An electron in an island with two mirror planes and 7 facets

In nm, the crystal is cut out by z ≥ 0, x ≤ 2 and x + y + z ≤ 3, with their images under sign changes of x and y. Bound the lowest eigenvalue λ of the continuum −∇² with hard walls, and the confinement energy 38.1λ/m meV for an effective mass of m = 0.1 electron masses.

Bounds are rounded outwards (lower ones down, upper ones up). Gaps, percentages and energies in meV come from the printed bounds.

facet | copies | corners | area | distance from (0, 0, 1) | copies×area/distance
z = 0 | 1 | (−2, −1, 0), (0, −3, 0), (2, −1, 0), (2, 1, 0), (0, 3, 0), (−2, 1, 0) | 16 | 1 | 16
x = 2 | 2 | (2, −1, 0), (2, 1, 0), (2, 0, 1) | 1 | 2 | 1
x + y + z = 3 | 4 | (2, 1, 0), (0, 3, 0), (0, 0, 3), (2, 0, 1) | 4√3 | 2√3/3 | 24

The volume is 16/3 + 4/3 + 32/3 = 52/3, and a ball of that volume has a lower level (Faber–Krahn), so λ ≥ 3.829. A trial state that is constant on scaled copies of the surface gives λ ≤ π²Σ(area/distance)/(3×volume) ≈ π²×41.000/(3×17.333), at most 7.782.

The section at height z has the area S = 16 − 8z for 0 ≤ z ≤ 1 and 18 − 12z + 2z² for 1 ≤ z ≤ 3. By Faber–Krahn in the plane it costs at least V = (2.4048255…)²π/S, so the lowest level of −f″ + Vf is a lower bound. With each slab's least V, integrate −f″ + Vf = 4.34f downwards from f(3) = 0:

down to z | largest S | V ≥ | −f′/f
2.8 | 0.08000 | 227 | 15.0
2.6 | 0.3200 | 56.7 | 7.52
2.4 | 0.7200 | 25.2 | 4.94
2.2 | 1.280 | 14.1 | 3.56
2 | 2.000 | 9.08 | 2.66
1.8 | 2.880 | 6.30 | 2.01
1.6 | 3.920 | 4.63 | 1.47
1.4 | 5.120 | 3.54 | 1.01
1.2 | 6.480 | 2.80 | 0.577
1 | 8.000 | 2.27 | 0.135
0.8 | 9.600 | 1.89 | −0.361
0.6 | 11.20 | 1.62 | −1.00
0.4 | 12.80 | 1.41 | −2.03
0.2 | 14.40 | 1.26 | −4.65
0 | 16.00 | 1.13 | −193

With no node, λ ≥ 4.34. Among states even under x → −x and y → −y, Liu's Crouzeix–Raviart bound (9764 faces) puts the first two levels above 4.79 and 9.29. Given the second, Lehmann–Goerisch turns each Ritz upper bound into a lower one, here with polynomials on 47 tetrahedra:

degree | functions | lower | upper | gap/upper | time
2 | 62 | 5.07 | 5.46 | 7.1% | 10 ms
3 | 209 | 5.2739 | 5.2833 | 0.18% | 20 ms
4 | 496 | 5.27885 | 5.27943 | 0.011% | 50 ms
6 | 1678 | 5.279176 | 5.279208 | 0.00061% | 0.3 s

With 5.279176 ≤ λ ≤ 5.279208, the energy is 2011.36 to 2011.38 meV, of which Faber–Krahn proves 73% and the slices 82%. The lowest level that is odd under x → −x lies in [9.2783, 9.2858], by the same method, so it is 1523.6 to 1526.6 meV higher. The lowest level that is odd under y → −y lies in [9.2576, 9.2634], by the same method, so it is 1515.7 to 1518.0 meV higher.